Rotational levels of ²⁴Mg¹⁹F⁺ up to J = 80

For the ¹Σ⁺ state of ²⁴Mg¹⁹F⁺, let ρ = r/(1.702 Å) > 0 be the scaled bond length and z = 1 − 1/ρ. At rotational quantum number J, in cm⁻¹,

H_J = 0.5489(−d²/dρ² + J(J + 1)/ρ²) + V, V = 308600z² − 284000z³ − 67000z⁴ − 308000z⁵ + 4000000z⁶.

The constant B = 0.5489 belongs to the reduced mass 10.601 u. V was fitted to CCSD(T)/def2-TZVPP energies from 1.49 to 2.07 Å (rms error 2 cm⁻¹ about its unrounded minimum) and made to keep a single well outside that range; the rounded numbers define H_J.

Bound the lowest eigenvalue E(J) for J ≤ 80, and the rotational constant B₀ = 0.5489⟨1/ρ²⟩ of the J = 0 state. All claims are about this model, not about experiment.

Bounds, including the coefficients of linear ones, the range of B₀'s percentage change and any figure marked "at least", are rounded outwards (lower ones down, upper ones up). Gaps and percentages come from the printed numbers.

By Sturm's theorem V ≥ 241360z² for all z < 1. The right side is Kratzer's potential, 241360/ρ² − 482720/ρ + 241360. Its 1/ρ² term joins the centrifugal one, leaving a Coulomb problem at any J. With g = 241360/0.5489 = 439715.795 and n = ½ + √(g + (J + ½)²),

E(J) ≥ 241360·(1 − g/n²).

At J = 0, n = 663.610885 and E ≥ 363.7; at J = 80, n = 668.479075 and E ≥ 3861.0. The curve 240000z², also under V and with its own g = 437238.113, gives a lower bound β on the next level when n is raised by 1.

Trial functions ρ^p exp(−bρ) have rational moments. For J = 0 take p = 749.7 and b = 748, so that (1499.4 − k)⟨zᵏ⁺¹⟩ = (3.4 − 2k)⟨zᵏ⟩ + k⟨zᵏ⁻¹⟩ and ⟨z⟩ = 0.00227, ⟨z²⟩ = 0.000669497, ⟨z³⟩ = 2.76×10⁻⁶, ⟨z⁴⟩ = 1.34×10⁻⁶, ⟨z⁵⟩ = 3.27×10⁻⁹ and ⟨z⁶⟩ = 4.46×10⁻⁹. The kinetic energy is 0.5489·748²/1498.4 = 204.960 and ⟨V⟩ = 206.607 − 0.784 − 0.090 − 0.001 + 0.018. The sum ε, rounded up below, is an upper bound, and with the variance σ² Temple's lower bound is ε − σ²/(β − ε).

J | Kratzer's bound | p | b | ε | σ² | β | Temple's bound
0 | 363.7 | 749.7 | 748 | 410.71 | 146 | 1085.3 | 410.49
20 | 593.5 | 749.25 | 747 | 640.19 | 146 | 1314 | 639.97
40 | 1258.5 | 747.9 | 744 | 1304.83 | 145 | 1976 | 1304.60
60 | 2351.6 | 746.6 | 740 | 2398.90 | 144 | 3064.1 | 2398.67
80 | 3861.0 | 741.3 | 731 | 3912.98 | 144 | 4566.5 | 3912.75

At J = 80 the gap between the bounds, relative to the rotational energy 3502, is 1.5% with Kratzer's curve (200 ms) and 0.0066% with Temple's (60 ms, given β). Mixing in the powers ρ^(p−2) to ρ^(p+2) gives [3912.909958, 3912.910046], or 2.5×10⁻⁶% (4 ms, given β, p and b), and with ρ^(p−4) to ρ^(p+4) the gap is 2.9×10⁻⁸% (7 ms). Those nine functions give 410.650882 ≤ E(0) ≤ 410.650883, 640.129986 ≤ E(20) ≤ 640.129987, 1304.760827 ≤ E(40) ≤ 1304.760828, 2398.835065 ≤ E(60) ≤ 2398.835066 and 3912.910033 ≤ E(80) ≤ 3912.910034.

H_J is linear in λ = J(J + 1), so E is a minimum of linear functions and concave in λ. It lies above the chord from λ = 0 to 6480, and below the line given by the J = 0 trial function, whose ⟨1/ρ²⟩ is 1496²/(1499.4·1498.4). For all 81 values of J at once,

410.65 + 0.540472λ ≤ E(J) ≤ 410.71 + 0.546779λ.

At J = 40 (λ = 1640) this reads 1297.02408 ≤ E ≤ 1307.42756. The chord loses 7.7 there, against 46 for Kratzer's curve.

B₀ is the slope at λ = 0, so it lies between the slopes of the chords on either side. The operator is just as well defined for the unphysical λ = ±¼. Thirteen functions give E ≥ 410.514185323 at λ = −¼, E ≤ 410.650882514 at 0 and E ≥ 410.787579581 at ¼, so 0.54678826 ≤ B₀ ≤ 0.54678877. Zero-point motion thus changes the rotational constant of ²⁴Mg¹⁹F⁺ by −0.3848% to −0.3846%. Dunham's first-order estimate, with ω = 2√(0.5489·308600) and a₁ = −284000/308600 − 2, is B + 3B²(1 + a₁)/ω = 0.54679138, too high by at least 2.6×10⁻⁶.

Concavity also makes the rigid rotor E(0) + B₀λ an upper bound. Its certified excess, beside the usual centrifugal estimate (0.5489²/308600)λ², is:

J | excess | estimate
20 | [0.17196, 0.17219] | 0.1722222
40 | [2.62280, 2.62364] | 2.62590
60 | [13.0608, 13.0628] | 13.0783
80 | [40.9287, 40.9321] | 40.9959

At J = 80 the estimate is too high by at least 0.063.

Gaps and ratios use the printed bounds unless stated. Intermediate decimals and uncertified values are each rounded from full precision.